Exactly solvable pieces for the spin-3/2 Heisenberg model on the doubled hexagonal close-packed lattice, J = (−1, 1, 1)

Spins 3/2 sit on the infinite doubled hexagonal close-packed lattice (two copies, or layers, joined site by site). Its 3D cell has four sites (A1 to A4), and A1(1,0,0) is A1 shifted by (1,0,0) cells. Each cell's 26 bonds form three symmetry classes:
class 1, J₁ = −1: A1–A1(1,0,0), A1–A1(0,1,0), A1–A1(1,1,0), A2–A2(1,0,0), A2–A2(0,1,0), A2–A2(1,1,0), A3–A3(1,0,0), A3–A3(0,1,0), A3–A3(1,1,0), A4–A4(1,0,0), A4–A4(0,1,0), A4–A4(1,1,0) (in a layer, making sheets)
class 2, J₂ = 1: A1–A3, A1–A3(−1,0,0), A1–A3(0,1,0), A1–A3(0,0,−1), A1–A3(−1,0,−1), A1–A3(0,1,−1), A2–A4, A2–A4(−1,0,0), A2–A4(0,1,0), A2–A4(0,0,−1), A2–A4(−1,0,−1), A2–A4(0,1,−1) (in a layer, making separate nets)
class 3, J₃ = 1: A1–A2, A3–A4 (rungs, making dimers)
H = Σ J Sᵢ·Sⱼ counts each bond once, with ħ = 1. Bound the ground-state energy per site, e.

Decimal bounds are rounded outwards (lower ones down, upper ones up). Gaps and percentages come from the printed numbers.

Let cₖ be the mean of ⟨S·S⟩ over class k. The classes have 3, 3 and 1/2 bonds per site, so e = −3c₁ + 3c₂ + (1/2)c₃. An operator inequality on a small piece, averaged over its symmetry copies, constrains c₁, c₂ and c₃ in any state. Minimizing e under such constraints gives a lower bound. A piece's sites are numbered as listed, and a sum of spins shares its letter with its quantum number.

Single bonds allow −15/4 ≤ c₁, c₂, c₃ ≤ 9/4, so e ≥ −159/8, with the optimum c = (9/4, −15/4, −15/4).

Stars.
(a) On the seven-arm star {A1, A2, A3, A3(−1,0,0), A3(0,1,0), A3(0,0,−1), A3(−1,0,−1), A3(0,1,−1)}, K = S₂+…+S₈ and T = S₁+K give S₁·K = (1/2)T(T+1) − (1/2)K(K+1) − 15/8, with minimum −69/4 at (K, T) = (21/2, 9) (next −63/4 at (19/2, 8), then −57/4 at (17/2, 7)). Its bonds 1–3, 1–4, 1–5, 1–6, 1–7, 1–8 (class 2) and 1–2 (class 3) give 6c₂ + c₃ ≥ −69/4, which the last optimum's −105/4 violates.
By c₁ ≤ 9/4 and (a), e = 3(−c₁) + (1/2)(6c₂ + c₃) ≥ −27/4 − 69/8 = −123/8, now at c = (9/4, −5/2, −9/4).

Simplices gain nothing, as c = (9/4, −5/2, −9/4) still satisfies all 3 inequalities kept for these pieces, which aren't listed here.

Complete multipartite pieces.
(b) On the square {A1, A4, A2, A3} (opposite corners first), K = S₁+S₂, L = S₃+S₄ and T = K+L give K·L = (1/2)T(T+1) − (1/2)L(L+1) − (1/2)K(K+1), with minimum −12 at (K, L, T) = (3, 3, 0) (next −11 at (3, 3, 1)). Its bonds 1–4, 2–3 (class 2) and 1–3, 2–4 (class 3) give 2c₂ + 2c₃ ≥ −12, which the last optimum's −19/2 satisfies.
They gain nothing, as c = (9/4, −5/2, −9/4) still satisfies all 8 inequalities kept for these pieces. The others aren't listed here.

Pieces with weighted inner bonds.
(c) On the 8-site piece {A1, A2, A3(−1,0,0), A3(−1,0,−1), A3, A3(0,1,0), A3(0,0,−1), A3(0,1,−1)}, K = S₅+S₆, L = S₇+S₈, M = S₂+S₃+S₄+K+L and T = S₁+M give 2S₁·M + S₇·S₈ + S₅·S₆ = T(T+1) − M(M+1) + (1/2)L(L+1) + (1/2)K(K+1) − 45/4, with minimum −30 at (K, L, M, T) = (2, 2, 17/2, 7), (2, 3, 19/2, 8) and (3, 3, 21/2, 9) (next −29 at (1, 2, 15/2, 6) and (1, 3, 17/2, 7)), up to swapping like groups of sites. Its bonds 5–6, 7–8 (class 1), 1–3, 1–4, 1–5, 1–6, 1–7, 1–8 (class 2) and 1–2 (class 3), counted with their weights, give 2c₁ + 12c₂ + 2c₃ ≥ −30, which the last optimum's −30 just meets.
They gain nothing, as c = (9/4, −5/2, −9/4) still satisfies all 207 inequalities kept for these pieces. The others aren't listed here.

Trial states give upper bounds.
Put A2 and A3 down and A1 and A4 up in every cell. Then 0 of 12, 12 of 12 and 2 of 2 bonds are antiparallel, so c = (9/4, −9/4, −9/4) and e ≤ −117/8 = −14.625.
On each antiparallel bond, with i up and j down, now apply exp(−2iθ SˣᵢSʸⱼ), and write s = sin θ, u = cos θ. These gates commute, and a partner of spin S shortens a site's mean spin by u^(2S). Summing 2S over a site's partners gives m = 21. With g = uᵐ⁻¹, a gated bond's ⟨S·S⟩ is multiplied by gᵢgⱼ + s(gᵢ + gⱼ), and any other's by u^(2S) for each partner that its ends don't share:
  c₁ = (9/4)u³⁰
  c₂ = −(9/4)u⁴⁰ − (9/2)su²⁰
  c₃ = −(9/4)u⁴⁰ − (9/2)su²⁰
At s = 0.03, c ≈ (2.21982, −2.34363, −2.34363) and e ≤ −14.8621.

Each row keeps the pieces above it, except in the last column. Gaps run from the exact fractions above to the −14.8621 of the gated state, relative to its magnitude.
pieces added | inequalities kept for these pieces (the strongest for each left side) | e ≥ | gap | e ≥ from these and single bonds
single bonds | 6 | −19.8750 | 34% | −19.8750
stars | 13 | −15.3750 | 3.5% | −15.3750
simplices | 3 | −15.3750 | 3.5% | −19.8750
complete multipartite pieces | 8 | −15.3750 | 3.5% | −16.6250
pieces with weighted inner bonds | 207 | −15.3750 | 3.5% | −15.3750
The last column also rests on:
  6c₂ ≥ −33/2, from equal weights on the complete bipartite graph of 2 + 3 sites {A1, A1(0,0,1), A3, A3(−1,0,0), A3(0,1,0)}
  for complete multipartite pieces, e = 3(−c₁) + (1/4)(2c₂ + 2c₃) + (5/12)(6c₂) ≥ −27/4 − 3 − 55/8 = −133/8
  for pieces with weighted inner bonds, e = (7/2)(−c₁) + (1/4)(2c₁ + 12c₂ + 2c₃) ≥ −63/8 − 15/2 = −123/8
Of the inequalities kept in all rows together, 227 aren't printed above, as no bound in the table needs them.

So −15.3750 ≤ e ≤ −14.8621. The gated state leaves slack 0.0302 in c₁ ≤ 9/4 and 0.8446 in (a). Multiplied by 3 and 1/2, that is 18% and 82% of the gap of 0.5129. With e ≤ −14.8621, single bonds and the lettered inequalities force c₁ ≥ 2.103; −3.250 ≤ c₂ ≤ −2.079.

Varying J₂ alone also uses:
  6c₂ ≥ −15, from equal weights on the six-arm star {A1, A3, A3(−1,0,0), A3(0,1,0), A3(0,0,−1), A3(−1,0,−1), A3(0,1,−1)}
The bound is then a broken line:
J₂ | optimal c | e ≥
0 to 1 | (9/4, −9/4, −15/4) | −69/8 − (27/4)J₂
1 to 2 | (9/4, −5/2, −9/4) | −63/8 − (15/2)J₂